Weighted cluster bounds for the pair-hopping model on a chain with 7-rings and four sites per cell at n = 1/4

Spin-½ electrons move on an infinite one-dimensional lattice with sites A, B, C and D in each cell. Each cell's bonds, with the far end's cell offset in brackets, are of three types:
  α: A–C, C–D
  β: B–D, B–A(1)
  γ: A–D(1)
Coordination numbers are 3 for A and D, and 2 for B and C.

  H = Σ_bonds [−t T_ij − W P_ij] + Σ_sites U d_i,

with T_ij = Σ_σ (c†_iσ c_jσ + h.c.), n_i = n_i↑ + n_i↓, d_i = n_i↑ n_i↓ and P_ij = c†_i↑ c†_i↓ c_j↓ c_j↑ + h.c. Here t = 1, W = −1 and U = −2. There are n = 1/4 electrons per site, or 1 per cell, and e is the ground-state energy per site. How well do clusters of 2 to 8 sites bound e from below?

Bounds are rounded outwards (lower ones down, upper ones up), and levels are rounded down unless marked “about”; a tiny safety margin can shift even round values. Unless stated otherwise, gaps and percentages come from the printed numbers.

Single bonds. Sharing each site's terms equally among its bonds writes H − μ Σ n_i, with μ = −2.5, as a sum of two-site operators h.
  α, 2 per cell (1 = A, 2 = C): h = −T_12 + P_12 − (2/3) d_1 − d_2 + (5/6) n_1 + 1.25 n_2. With N = 0 to 4 electrons the lowest levels are 0, 25/24 − (1/24)√601 ≥ 0.0201, 0.0262, 55/24 − (1/24)√577 ≥ 1.2907 and 2.5.
  β, 2 per cell (1 = B, 2 = D): h = −T_12 + P_12 − d_1 − (2/3) d_2 + 1.25 n_1 + (5/6) n_2. The levels are 0, 25/24 − (1/24)√601 ≥ 0.0201, 0.0262, 55/24 − (1/24)√577 ≥ 1.2907 and 2.5.
  γ, 1 per cell (1 = A, 2 = D): h = −T_12 + P_12 − (2/3)(d_1 + d_2) + (5/6)(n_1 + n_2). The levels are 0, −1/6, 11/6 − (1/6)√145 ≥ −0.1736, 5/6 and 2.
A cell has ⟨Σ n_i⟩ = 1, so e ≥ [2 × (0) + 2 × (0) − 0.1736 − 2.5]/4 = −0.6684.

Upper bounds come from trial states. Uncorrelated sites, filled at random so as to minimize just the on-site terms, have energy −0.25. A Hartree–Fock state with no appreciable local spins and about equal densities on equivalent sites gives e ≤ −0.5757. Matrix-product states of bond dimension 16, 40 and 100 give e ≤ −0.5773, −0.5808 and −0.5814. A gap is the distance from a lower bound to −0.5814, relative to the energy −0.25 + 0.5814 = 0.3314 gained over the uncorrelated sites.

Anderson's clusters. Averaging a ground state over the lattice's symmetries keeps its energy and gives equivalent terms equal means. The equivalent sites are A ~ D. So if a cluster operator h has the same total coefficient, for each type of term, as one cell of H − μ Σ n_i, then 4e − μ = ⟨h⟩, which is at least the lowest level λ of h over all sectors of particle number and Sᶻ. Each bound has its own best μ, and a cluster's means refer to a mixture of the lowest states of h with the right density. Several clusters (I, II, …) may share h, and then their λ add. In equal sharing, each of them counts once for every symmetric copy that it has per cell. The table gives the lower bound on e when each total is shared equally, and when the shares are optimized. Sites are named by position, so B1 is site B of cell 1.
row | sites | shape | bonds | largest sector | equal weights | optimized | gap | seconds
(a) | B0 C0 D0; A0 C0 D1 | path; path | 1α 1β; 1α 1γ | 9 | −0.7616 | −0.6404 | 18% | <0.1
(b) | A0 B1 C1 D1 | star | 1α 1β 1γ | 36 | −0.7716 | −0.6404 | 18% | <0.1
(c) | A0 B0 C0 D0 D1 | path | 2α 1β 1γ | 100 | −0.7282 | −0.6373 | 17% | <0.1
(d) | A0 A1 B1 C1 D1 | tree | 2α 1β 1γ | 100 | −0.8282 | −0.6369 | 17% | 0.1
(e) | A0 B0 C0 D0 C1 D1 | path | 3α 1β 1γ | 400 | −0.7067 | −0.6367 | 17% | 0.3
(f) | A0 A1 B1 C1 D1 A2 | tree | 2α 2β 1γ | 400 | −0.7935 | −0.6356 | 16% | 0.2
(g) | A0 B0 C0 D0 A1 C1 D1 | 7-ring | 4α 2β 1γ | 1225 | −0.6423 | −0.6354 | 16% | 0.5
(h) | B0 A1 C1 D1 B2 C2 D2 | tree | 3α 2β 1γ | 1225 | −0.7388 | −0.6358 | 16% | 0.9
(i) | B0 A1 C1 D1 A2 B2 C2 D2 | tree | 4α 2β 1γ | 4900 | −0.8454 | −0.6356 | 16% | 7
With equal weights (b), (d), (f), (h) and (i) each lose to some smaller cluster. Optimized, (a) with 3 sites beats every equal-weight row.

Number the sites as listed, from 1. Row (a) has bonds α 23, β 13 in I and α 12, γ 13 in II. Its optimized weights, at μ = −2.56, round to
  h on I = −0.96 T_23 − 2 T_13 + 0.99 P_23 + 2 P_13 − 1.5 d_3 − 2 d_1 − 1.11 d_2 + 2.31 n_3 + 2.56 n_1 + 1.22 n_2.
  h on II = −1.04 T_12 − T_13 + 1.01 P_12 + P_13 − 1.41 d_1 − 1.09 d_3 − 0.89 d_2 + 1.81 n_1 + n_3 + 1.34 n_2.
With 0, 1, 2, … electrons the lowest levels are about 0.000, −0.004, 0.10, 1.04, 1.84, 4.70, 7.57 on I; 0.000, 0.001, 0.003, 0.66, 1.07, 3.15, 4.91 on II. The proved minima give e ≥ [−0.0036 − 0.0001 − 2.56]/4 ≥ −0.6410. A separate certificate, not shown, has less rounded coefficients, and its own minima over all particle numbers give −0.6404.

Row (c) has bonds α 13 34, β 24, γ 15. Its optimized weights, at μ = −2.51, round to
  h = −1.13 T_13 − 0.87 T_34 − 2 T_24 − T_15 + P_13 + P_34 + 2 P_24 + P_15 − 1.49 d_1 − 1.46 d_4 − 1.05 d_5 − 2 d_2 − 2 d_3 + 1.84 n_1 + 2.19 n_4 + 0.99 n_5 + 2.51 n_2 + 2.51 n_3.
The levels are about 0.000, −0.040, −0.037, 0.17, 0.30, 1.40, 2.56, 4.56, 6.41, 9.22, 12.08. The proved minimum gives e ≥ [−0.0399 − 2.51]/4 ≥ −0.6375. A separate certificate with less rounded coefficients gives −0.6373.

Row (d) has bonds α 24 45, β 35, γ 15. Its optimized weights, at μ = −2.5, round to
  h = −0.72 T_24 − 1.28 T_45 − 2 T_35 − T_15 + 1.19 P_24 + 0.81 P_45 + 2 P_35 + P_15 − 1.12 d_1 − 0.38 d_2 − 2.5 d_5 − 2 d_3 − 2 d_4 + 0.99 n_1 + 0.52 n_2 + 3.49 n_5 + 2.5 n_3 + 2.5 n_4.
The levels are about 0.000, −0.047, −0.049, 0.10, 0.07, 0.90, 1.54, 3.54, 4.64, 8.68, 12.00. The proved minimum gives e ≥ [−0.0489 − 2.5]/4 ≥ −0.6373. A separate certificate with less rounded coefficients gives −0.6369.

Row (g) has bonds α 13 34 56 67, β 24 25, γ 17. In its certificate, at μ = −2.51, h is the sum over rows of the coefficient times the average of the operators.
operators | equal share | mean at equal shares (uncertified) | optimized coefficient, rounded
T_ij on α bonds, total −2:
  T_13, T_67 | 1/2 | 0.58 | −0.95
  T_34, T_56 | 1/2 | 0.37 | −1.05
d_i on A and D, total −4:
  d_1, d_7 | 1/2 | 0.06 | −2.75
  d_4, d_5 | 1/2 | 0.02 | −1.25
P_ij on α bonds, total 2:
  P_13, P_67 | 1/2 | 0.01 | 0.89
  P_34, P_56 | 1/2 | 0.01 | 1.11
n_i on A and D, total 5.02:
  n_1, n_7 | 1/2 | 0.51 | 2.76
  n_4, n_5 | 1/2 | 0.21 | 2.26
The terms that leave no choice add −2(T_24 + T_25)/2 − T_17 − 2 d_2 − 2(d_3 + d_6)/2 + 2(P_24 + P_25)/2 + P_17 + 2.51 n_2 + 2.51(n_3 + n_6)/2.
The levels are about 0.000, −0.031, −0.032, 0.17, 0.28, 0.86, 1.13, 1.92, 2.77, 3.93, 4.87, 6.26, 7.55, 10.07, 12.08. The proved minimum gives e ≥ [−0.0317 − 2.51]/4 ≥ −0.6355. A separate certificate with less rounded coefficients gives −0.6354. Equal weights let ⟨n_1⟩ exceed ⟨n_4⟩ by 0.30, and the optimum brings both to about 0.33.

Reweighting (g) gains 0.0069, or 11% of its gap at equal weights. By the unrounded bounds of separate runs, reweighting only T_ij gives 71% of that gain, only n_i gives 65%, only d_i gives 23% and only P_ij gives 5%. Reweighting all but T_ij gives over 99%, all but n_i gives 99%, all but d_i gives 89% and all but P_ij gives over 99%.

The gap 0.0540 of (g) splits among the terms of H by the difference of their uncertified means:
term | coefficient per site | mean in the bound | in the best trial state | part of the gap
T_ij on α bonds | −0.5 | 0.4646 | 0.3859 | 0.0394
T_ij on β bonds | −0.5 | 0.4652 | 0.3313 | 0.0670
T_ij on γ bonds | −0.25 | 0.6590 | 0.4562 | 0.0507
d_i on A and D | −1 | 0.0323 | 0.0718 | −0.0395
d_i on B | −0.5 | 0.0010 | 0.0026 | −0.0008
d_i on C | −0.5 | 0.0011 | 0.0084 | −0.0037
P_ij on α bonds | 0.5 | 0.0117 | −0.0312 | −0.0215
P_ij on β bonds | 0.5 | 0.0111 | −0.0111 | −0.0111
P_ij on γ bonds | 0.25 | 0.0645 | −0.0415 | −0.0265

Result: −0.6354 ≤ e ≤ −0.5814, a gap of 16%. The lower bound comes from the separate certificate for row (g). The best mean-field energy found, −0.5757, is too high by 0.0057 to 0.0597.